Ground-state phase diagram of the Ising model on the 1/5-depleted square lattice

The infinite 1/5-depleted square lattice consists of the integer points (x, y) with x + 2y not divisible by 5, with metric R² = x² + y². Each site has a spin σ = ±1, and H = Σ J σᵢσⱼ, counting each pair once, with couplings labelled by symmetry class.

class | R² | example | pairs per site
1 | 1 | (1,0) to (2,0) | 1
1′ | 1 | (0,1) to (1,1) | 1/2
3 | 4 | (1,0) to (3,0), a site at its midpoint | 1
3′ | 4 | (−1,0) to (1,0), no site at its midpoint | 1/2

Bound the ground-state energy per site, E₀, for all real J₁, J₁′, J₃ and J₃′.

With spatial averages C = ⟨σᵢσⱼ⟩, the energy per site is E = J₁C₁ + (1/2)J₁′C₁′ + J₃C₃ + (1/2)J₃′C₃′. An inequality that holds in every state of a small cluster can be averaged over all the cluster's symmetry images. That makes it a linear constraint on these moments in any configuration, periodic or not. Below, a, b, c, … are the values on a cluster's sites, in order, and brackets give the classes of their pairs.

On the straight row a (1,0), b (2,0), c (3,0) [ab in class 1; bc in 1′; ac in 3], ⟨(a−b+c)²⟩ = 3 − 2C₁ − 2C₁′ + 2C₃ ≥ 1, as the sum is odd, so L₁ = 1 − C₁ − C₁′ + C₃ ≥ 0.
On the sites of L₁, (b+c−a)² ≥ 1 gives L₂ = 1 − C₁ + C₁′ − C₃ ≥ 0.
On the sites of L₁, (a+b−c)² ≥ 1 gives L₃ = 1 + C₁ − C₁′ − C₃ ≥ 0.
On the sites of L₁, (a+b+c)² ≥ 1 gives L₄ = 1 + C₁ + C₁′ + C₃ ≥ 0.
On the rectangle a (1,0), b (1,1), c (−1,1), d (−1,0) [ab in 1; cd in 1′; bc in 3; da in 3′], one of a = b, b = c, c = d, d ≠ a must fail. Their failure rates obey (1 − C₁)/2 + (1 − C₃)/2 + (1 − C₁′)/2 + (1 + C₃′)/2 ≥ 1, or L₅ = 2 − C₁ − C₁′ − C₃ + C₃′ ≥ 0.
On the sites of L₅, one of a = b, b ≠ c, c ≠ d, d ≠ a must fail. Their failure rates obey (1 − C₁)/2 + (1 + C₃)/2 + (1 + C₁′)/2 + (1 + C₃′)/2 ≥ 1, or L₆ = 2 − C₁ + C₁′ + C₃ + C₃′ ≥ 0.
On the rectangle a (−1,1), b (−1,0), c (1,0), d (1,1) [cd in 1; ab in 1′; da in 3; bc in 3′], one of a = b, b ≠ c, c ≠ d, d ≠ a must fail. Their failure rates obey (1 − C₁′)/2 + (1 + C₃′)/2 + (1 + C₁)/2 + (1 + C₃)/2 ≥ 1, or L₇ = 2 + C₁ − C₁′ + C₃ + C₃′ ≥ 0.
On the rectangle a (−1,1), b (1,1), c (1,0), d (−1,0) [bc in 1; da in 1′; ab in 3; cd in 3′], one of a = b, b ≠ c, c ≠ d, d ≠ a must fail. Their failure rates obey (1 − C₃)/2 + (1 + C₁)/2 + (1 + C₃′)/2 + (1 + C₁′)/2 ≥ 1, or L₈ = 2 + C₁ + C₁′ − C₃ + C₃′ ≥ 0.

These, with the obvious 1 + C₃′ ≥ 0 and 1 − C₃′ ≥ 0, enclose a polytope with 10 vertices. As E is linear, its least value at a vertex bounds E₀ from below.

vertex | k with Lₖ = 0 | C₁ | C₁′ | C₃ | C₃′ | E
I | 1, 2, 3, 5 | 1 | 1 | 1 | 1 | (2J₁ + J₁′ + 2J₃ + J₃′)/2
II | 2, 4, 6, 8 | 0 | −1 | 0 | −1 | (−J₁′ − J₃′)/2
III | 1, 3, 4, 7 | −1 | 1 | −1 | 1 | (J₁′ + J₃′ − 2J₁ − 2J₃)/2
IV | 1, 2, 5, 6 | 1 | 0 | 0 | −1 | (2J₁ − J₃′)/2
V | 1, 2, 4, 6 | 1 | −1 | −1 | 1 | (2J₁ − J₁′ − 2J₃ + J₃′)/2
VI | 1, 3, 5, 7 | 0 | 1 | 0 | −1 | (J₁′ − J₃′)/2
VII | 3, 4, 7, 8 | −1 | 0 | 0 | −1 | (−2J₁ − J₃′)/2
VIII | 2, 3, 4, 8 | −1 | −1 | 1 | 1 | (2J₃ + J₃′ − 2J₁ − J₁′)/2
IX | 2, 3, 5, 8 | 0 | 0 | 1 | −1 | (2J₃ − J₃′)/2
X | 1, 4, 6, 7 | 0 | 0 | −1 | −1 | (−2J₃ − J₃′)/2

Periodic structures realize these:
I: σ = +1 everywhere.
II: σ = −1 only where 2x − y ≡ 1, 2 mod 5 (4-site cell).
III: σ = −1 only where 2x − y ≡ 2, 3 mod 5 (4-site cell).
IV: σ = −1 only where 2x − y ≡ 1, 2, 3, 4 mod 10 (8-site cell).
V: σ = −1 only where 3x + y ≡ 1, 2, 8, 9 mod 10 (8-site cell).
VI: σ = −1 only where 3x + y ≡ 1, 4, 7, 8 mod 10 (8-site cell).
VII: σ = −1 only where 2x − y ≡ 1, 4, 7, 8 mod 10 (8-site cell).
VIII: σ = −1 only where x + y ≡ 0 mod 2 (8-site cell).
IX: σ = −1 only where x − 3y ≡ 1, 2, 3, 4, 7, 9, 16, 18 mod 20 (16-site cell).
X: σ = −1 only where x + y ≡ 0, 1 mod 4 (16-site cell).

As all 10 are realized, the bound is always exact. A realized vertex is a ground state wherever no adjacent vertex (in brackets) is lower, for example:
VIII: 2J₁ + J₁′ ≥ 0 (I), J₁ ≥ J₃ + J₃′ (II), J₁′ ≥ 2J₃ (III), J₁ ≥ J₃ (V), J₁′ ≥ 2J₃ + 2J₃′ (VII), 2J₁ + J₁′ ≥ 2J₃′ (IX).
IX: 2J₁ + J₁′ + 2J₃′ ≥ 0 (I), J₁′ + 2J₃ ≤ 0 (II), J₁ ≥ J₃ (IV), J₁′ ≥ 2J₃ (VI), J₁ + J₃ ≤ 0 (VII), 2J₃′ ≥ 2J₁ + J₁′ (VIII).
X: 2J₃ ≥ J₁′ (II), J₁′ + 2J₃′ ≥ 2J₁ (III), J₁ + J₃ ≥ 0 (IV), 2J₁ + 2J₃′ ≥ J₁′ (V), J₁′ + 2J₃ ≥ 0 (VI), J₃ ≥ J₁ (VII).

The last table starts from the box in which each moment has its own range, and admits the Lₖ by cluster size. It counts the region's vertices and those that a structure realizes. The searches whose results were kept took 0.2 s.

inequalities | vertices | realized | relative volume
none | 16 | 4 | 3.43
up to 3 sites | 8 | 4 | 1.14
up to 4 sites | 10 | 10 | 1.00